The equation of state of the extended Hubbard model on the chain of edge-sharing hexagons

Spin-½ electrons move on an infinite one-dimensional lattice with sites A, B, C and D in each cell. Each cell's bonds, with the far end's cell offset in brackets, are of two types:
  α (legs): A–B, C–D, B–A(1), D–C(1)
  β (rungs): A–C
Coordination numbers are 3 for A and C, and 2 for B and D.

  H = Σ_bonds [−t T_ij + V n_i n_j] + Σ_sites U d_i,

with T_ij = Σ_σ (c†_iσ c_jσ + h.c.), n_i = n_i↑ + n_i↓ and d_i = n_i↑ n_i↓. Here t = 1, V = −0.5 and U = 1. Let e(n) be the ground-state energy per site at n electrons per site. What do bounds on it prove about the chemical potential, the charge gap at n = 5/4 and phase separation?

Bounds are rounded outwards (lower ones down, upper ones up), and the lines' intercepts down. Percentages come from the printed numbers.

Lower bounds come from Anderson's argument. In a symmetry-averaged state equivalent terms have equal means, so one cell of H − μ Σ n_i has the same mean as any cluster operator h with the same total coefficient for each type of term. That mean is at least the lowest level of h over all particle numbers. The equivalent sites are A ~ C and B ~ D. The coefficients are optimized on the sites B0 A1 B1 C1, and then on A0 B0 C0 D0 A1 B1 C1 D1, there with T_ij and S_i·S_j allowed on further pairs (S_i the spin at i), in 7 s a point. Sites are named by position, so B1 is site B of cell 1. Upper bounds are from matrix-product states of bond dimension up to 56. The gap between the two is given relative to the energy that the upper bound gains over uncorrelated sites, filled at random so as to minimize just the on-site terms.

At n = 5/4, with sites numbered from 1 as listed, the coefficients on four sites, at μ = −0.47, round to
  h = −4(T_12 + T_23)/2 − T_24 + 1.94 d_2 + 0.06 d_4 + 2(d_1 + d_3)/2 − 2(n_1 n_2 + n_2 n_3)/2 − 0.5 n_2 n_4 + 0.33 n_2 + 0.61 n_4 + 0.94(n_1 + n_3)/2.
With 0, 1, 2, … electrons the lowest levels are about 0.00, −2.59, −5.20, −5.517, −5.518, −5.516, −5.519, −3.82, −2.24. The proved minimum gives e ≥ [−5.5191 − 0.47 × 5]/4 ≥ −1.968.

The table's other lower bounds, including all those on 8 sites, come from separate certificates that are not shown. Unless stated otherwise, what follows uses the better lower bound in each row. Each certificate holds at every density, as a line of slope μ below e(n).
n | lower bound, 4 sites | lower bound, 8 sites | upper bound | uncorrelated sites | gap | the better bound's line
1/4 | −0.656 | −0.648 | −0.602 | −0.039 | 8.2% | −0.114 − 2.136n
1/2 | −1.311 | −1.107 | −1.055 | −0.156 | 5.8% | −0.198 − 1.818n
3/4 | −1.637 | −1.550 | −1.459 | −0.352 | 8.2% | −0.511 − 1.386n
1 | −1.834 | −1.813 | −1.729 | −0.625 | 7.6% | −1.076 − 0.737n
5/4 | −1.968 | −1.902 | −1.795 | −0.727 | 10% | −1.8 − 0.082n
3/2 | −2.029 | −1.848 | −1.789 | −0.906 | 6.7% | −2.384 + 0.357n
7/4 | −1.765 | −1.758 | −1.710 | −1.164 | 8.8% | −2.514 + 0.432n
Exactly, e(0) = 0 and e(2) = −1.5.

Since e is convex, its slopes on either side of n lie between those of any chords to a lower and a higher density. The best chords give:
  n = 1/4: μ ≥ (−0.648 − 0)/0.25 ≥ −2.60 and μ ≤ (−1.055 + 0.648)/0.25 ≤ −1.62
  n = 1/2: μ ≥ (−1.107 + 0.602)/0.25 ≥ −2.02 and μ ≤ (−1.459 + 1.107)/0.25 ≤ −1.40
  n = 3/4: μ ≥ (−1.550 + 0.602)/0.5 ≥ −1.90 and μ ≤ (−1.729 + 1.550)/0.25 ≤ −0.71
  n = 1: μ ≥ (−1.813 + 1.459)/0.25 ≥ −1.42 and μ ≤ (−1.789 + 1.813)/0.5 ≤ 0.05
  n = 5/4: μ ≥ (−1.902 + 1.729)/0.25 ≥ −0.70 and μ ≤ (−1.710 + 1.902)/0.5 ≤ 0.39
  n = 3/2: μ ≥ (−1.848 + 1.795)/0.25 ≥ −0.22 and μ ≤ (−1.710 + 1.848)/0.25 ≤ 0.56
  n = 7/4: μ ≥ (−1.758 + 1.789)/0.25 ≥ 0.12 and μ ≤ (−1.5 + 1.758)/0.25 ≤ 1.04
The charge gap at n = 5/4, the jump of the slope, is at most 0.39 + 0.70 = 1.09. Chords cannot show that it is positive.

If two densities coexist, e is linear between them. That rules out these pairs, and any that enclose them:
  0 and 1/2: mixed with weights 1/2 and 1/2, they have energy at least −0.554, but e(1/4) ≤ −0.602;
  1/4 and 1: mixed with weights 1/3 and 2/3, they have energy at least −1.425, but e(3/4) ≤ −1.459;
  3/4 and 5/4: mixed with weights 1/2 and 1/2, they have energy at least −1.726, but e(1) ≤ −1.729;
  1 and 7/4: mixed with weights 1/3 and 2/3, they have energy at least −1.777, but e(3/2) ≤ −1.789;
  3/2 and 2: mixed with weights 1/2 and 1/2, they have energy at least −1.674, but e(7/4) ≤ −1.710.

At a given μ the density minimizes e − μn. A line a + sn and a trial value Φ of e − μn then require a + (s − μ)n ≤ Φ.
  At μ = −1.6 the state with n = 3/4 reaches −0.259, so n ≥ (−0.259 + 0.198)/(−1.818 + 1.6) ≥ 0.27 and n ≤ (−0.259 + 1.076)/(−0.737 + 1.6) ≤ 0.95.
  At μ = −1.1 the state with n = 3/4 reaches −0.634, so n ≥ (−0.634 + 0.198)/(−1.818 + 1.1) ≥ 0.60 and n ≤ (−0.634 + 1.800)/(−0.082 + 1.1) ≤ 1.15.
  At μ = −0.6 the state with n = 1 reaches −1.129, so n ≥ (−1.129 + 0.511)/(−1.386 + 0.6) ≥ 0.78 and n ≤ (−1.129 + 1.800)/(−0.082 + 0.6) ≤ 1.30.
  At μ = −0.1 the state with n = 5/4 reaches −1.670, so n ≥ (−1.670 + 1.076)/(−0.737 + 0.1) ≥ 0.93 and n ≤ (−1.670 + 2.384)/(0.357 + 0.1) ≤ 1.57.